He⁺ in a hard sphere with a rhombic field and a magnetic field

In atomic units and without spin, H = ½(p + A)² − 2/r + 0.09(x² − y²), with A = 0.2(−y, x, 0), in the continuum ball r < 3, with ψ = 0 at its wall. Enclose E, the lowest level with L_z ≡ 0 mod 2 and even parity in z. Levels are counted within that sector.

Bounds are rounded outwards (lower ones and floors down, upper ones up). Gaps come from the printed numbers.

Split off U = 0.09(x² − y²) + 0.02(x² + y²), which is at least −0.81 in the ball. The rest, including 0.2L_z, separates, and local energies bound its first levels:
level | orbital (m) | at least | with U = −0.81
1 | 1s | −1.998 | −2.808
2 | 2s | 0.050 | −0.760
3 | 3d (−2) | 0.321 | −0.489
4 | 3d (0) | 0.721 | −0.089
5 | 3d (2) | 1.121 | 0.311

Try f = (3 − r)Y(0, 0), where Y(ℓ, m) are normalized spherical harmonics with Condon–Shortley signs.
  (x² − y²)Y(0, 0) = r²[(√30/15)Y(2, 2) + (√30/15)Y(2, −2)], and ⟨r²⟩ = 18/7.
  (x² + y²)Y(0, 0) = r²[(2/3)Y(0, 0) − (2√5/15)Y(2, 0)], and ⟨r²⟩ = 18/7.
With ⟨½p²⟩ = 5/9 and ⟨1/r⟩ = 5/6, E ≤ 5/9 − 5/3 + 6/175 ≤ −1.076, and the variance is 1.416. Temple's bound E ≥ ⟨H⟩ − variance/(ρ − ⟨H⟩) needs a floor ρ under level 2 but above ⟨H⟩, and −0.760 is one.

To raise it, replace U by sU − 0.81(1 − s), so that every level rises with s. A floor ρ for one level then stays valid at larger s. There, each negative root of (H − ρ)v = μ(H − ρ)²v in a basis gives a floor ρ + 1/μ for one of the levels below (Lehmann). With 280 polynomials, and each s chosen beforehand from their Ritz values:
s | floor used | new floors, from level 1 | seconds, given the matrices
0.4 | 0.311 for level 5 | −2.480, −0.427, −0.139, 0.248 | 0.02
0.8 | 0.248 for level 4 | −2.153, −0.110, 0.212 | 0.02
1 | 0.212 for level 3 | −1.989, 0.044 | 0.02
With ρ = 0.044 as the floor for level 2, the single function f gives about −1.0768 − 1.416/1.121, so E ≥ −2.4.

Lehmann's lower bound is Temple's for the best mixture. Here it and Ritz's upper bound use polynomials in r, x, y and z that vanish at the wall, and Δ ≈ 2.03 is the distance to level 2.
degree | functions | Lehmann from −0.760 | Lehmann from 0.044 | Ritz | gap/Δ | seconds, given the matrices
1 | 1 | −5.6 | −2.4 | −1.0 | 0.69 | 0.003
2 | 2 | −3.7 | −2.34 | −1.58 | 0.37 | 0.003
3 | 6 | −3.2 | −2.22 | −1.87 | 0.17 | 0.003
4 | 10 | −2.39 | −2.068 | −1.970 | 0.048 | 0.003
5 | 19 | −2.039 | −2.016 | −1.986 | 0.015 | 0.003
7 | 44 | −1.98869 | −1.98859 | −1.98844 | 7.4e-5 | 0.004
9 | 85 | −1.98844885 | −1.98844869 | −1.98844845 | 1.2e-7 | 0.006

The best function has ⟨x² − y²⟩ ≈ −0.0199 (f has 0) and ⟨x² + y²⟩ ≈ 0.476 (f has 1.71), and its largest weights are 0.99966 on Y(0, 0), 2.1e-4 on Y(2, −2), 1.2e-4 on Y(2, 2), 2.8e-6 on Y(2, 0) and 2.5e-7 on Y(4, −4) (uncertified).

Scaling the applied fields:
factor | steps in s | level 2's floor before | after | lower | upper
0.1 | 0 | −0.031 | −0.031 | −1.99703 | −1.99702
0.3 | 1 | −0.193 | 0.051 | −1.99633 | −1.99632
0.7 | 2 | −0.517 | 0.050 | −1.99286 | −1.99285
1 | 3 | −0.760 | 0.044 | −1.98845 | −1.98844
1.3 | 3 | −1.003 | −0.024 | −1.98253 | −1.98252